Bottom of the lowest band, from local energies, in a tetragonal lattice with space group P4/mmm

A particle in the infinite continuum has H = −∇² + V, where

V = 0.1 C₁ − 0.1 C₂
C₁ = cos z
C₂ = cos x cos z + cos y cos z

The coordinates are the phases bᵢ·r of the cell's reciprocal basis, so ∇² = ∂x² + ∂y² + 0.25∂z², with energies in units of ħ²b₁²/2m. Reciprocal vectors G = (h, j, l) have integer entries, and |G|² = h² + j² + 0.25l². Bound the least energy E₀, which is measured from V's mean.

Bounds are rounded outwards (lower ones down, upper ones up). Percentages come from the printed numbers.

Term by term, V ≥ v = −(0.1×1 + 0.1×2) = −0.3. To improve on E₀ ≥ −0.3, write H = (∇ + ∇S)†·(∇ + ∇S) + ε, with S real and periodic. Here ε = V + ∇²S − |∇S|² is the local energy of exp(−S). The first term is nonnegative and annihilates exp(−S), so min ε ≤ E₀ ≤ max ε (Barta).

Build S from C₁ and C₂. Each symmetrized wave C below has −∇²C = tC, so its coefficient in ∇Cᵢ·∇Cⱼ is that in CᵢCⱼ times (tᵢ + tⱼ − t)/2.

wave | t | size at most
C₁ | 0.25 | 1
C₂ | 1.25 | 2
C₃ = cos x + cos y | 1 | 2
C₄ = cos 2z | 1 | 1
C₅ = cos x cos y | 2 | 1
C₆ = cos x cos 2z + cos y cos 2z | 2 | 2
C₇ = cos x cos y cos 2z | 3 | 1
C₈ = cos 2x + cos 2y | 4 | 2
C₉ = cos 2x cos 2z + cos 2y cos 2z | 5 | 2

C₁² = 1/2 + (1/2) C₄, so |∇C₁|² = 1/8 − (1/8) C₄
C₁C₂ = (1/2) C₃ + (1/2) C₆, so ∇C₁·∇C₂ = (1/8) C₃ − (1/8) C₆
C₂² = 1/2 + (1/2) C₄ + C₅ + C₇ + (1/4) C₈ + (1/4) C₉, so |∇C₂|² = 5/8 + (3/8) C₄ + (1/4) C₅ − (1/4) C₇ − (3/16) C₈ − (5/16) C₉

For S = s₁C₁ + s₂C₂, ε has mean −0.125 s₁² − 0.625 s₂², and its terms include C₁ times 0.1 − 0.25 s₁ and C₂ times −0.1 − 1.25 s₂.

The coefficients 0.4 and −0.08 would make ∇²S cancel V. Tuned for a term-by-term estimate, S = 0.34 C₁ − 0.08 C₂ gives
ε = −0.01845 + 0.015 C₁ + 0.0068 C₃ + 0.01205 C₄ − 0.0016 C₅ − 0.0068 C₆ + 0.0016 C₇ + 0.0012 C₈ + 0.002 C₉.
The waves add up to at most 0.06385 in size, so E₀ ≥ −0.0823.

Tuned for the true minimum, S = 0.26 C₁ − 0.083 C₂ gives
ε = −0.012755625 + 0.035 C₁ + 0.00375 C₂ + 0.005395 C₃ + 0.005866625 C₄ − 0.00172225 C₅ − 0.005395 C₆ + 0.00172225 C₇ + 0.0012916875 C₈ + 0.0021528125 C₉.
At (π/2, π/2, π), ε ≈ −0.0488, and subdivision proves −0.0498 ≤ ε ≤ 0.043 everywhere.

Since min ε is concave in S, it can be maximized numerically, and then proved by subdivision. The listed waves join S in order of their terms' sizes in the last ε above. The shortfall is measured from the upper end of −0.0231302 ≤ E₀ ≤ −0.0231301, which Ritz's method and a Schur complement give in 873 fully symmetric functions (the ground state is positive, so it has that symmetry).

waves in S | rounded coefficients of C₁, C₂ | E₀ ≥ | relative shortfall | time
C₁ and C₂ | 0.26, −0.083 | −0.0498 | 115% | 48 ms
+ C₃, C₆ | 0.32, −0.078 | −0.0346 | 50% | 0.1 s
+ C₄, C₈, C₉ | 0.37, −0.078 | −0.0262 | 13% | 0.6 s
+ C₅, C₇ | 0.38, −0.078 | −0.0254 | 9.8% | 0.4 s
+ 9 more from the previous row's ε | 0.39, −0.078 | −0.02353 | 1.7% | 0.8 s
+ 18 more from the previous row's ε | 0.39, −0.079 | −0.023142 | 0.051% | 1.3 s

Second-order perturbation theory gives −0.1²×(1/2)/0.25 − 0.1²×(1/2)/1.25 ≈ −0.02400, which is provably too low, by about 3.8% of |E₀|.

Scale V by λ, and compare the first row's bound and relative shortfall with those of the Schur complement on the 5 functions of least t, which lowers λV among the rest to a floor proved afresh for each λ. Barta's bounds use the unrounded coefficients.

λ | E₀ at most | floor of λV | rounded coefficients in S | Barta | Schur
0.25 | −0.001496214 | −0.075 | 0.088, −0.021 | −0.00434 (190%) | −0.001496238 (0.0016%)
1 | −0.0231301 | −0.3 | 0.26, −0.083 | −0.0498 (115%) | −0.023152 (0.095%)
4 | −0.287 | −1.2 | 0.60, −0.29 | −0.425 (48%) | −0.301 (4.9%)
16 | −2.48 | −4.8 | 1.3, −0.74 | −2.80 (13%) | −3.65 (47%)

Barta's bound is the higher only at λ = 16.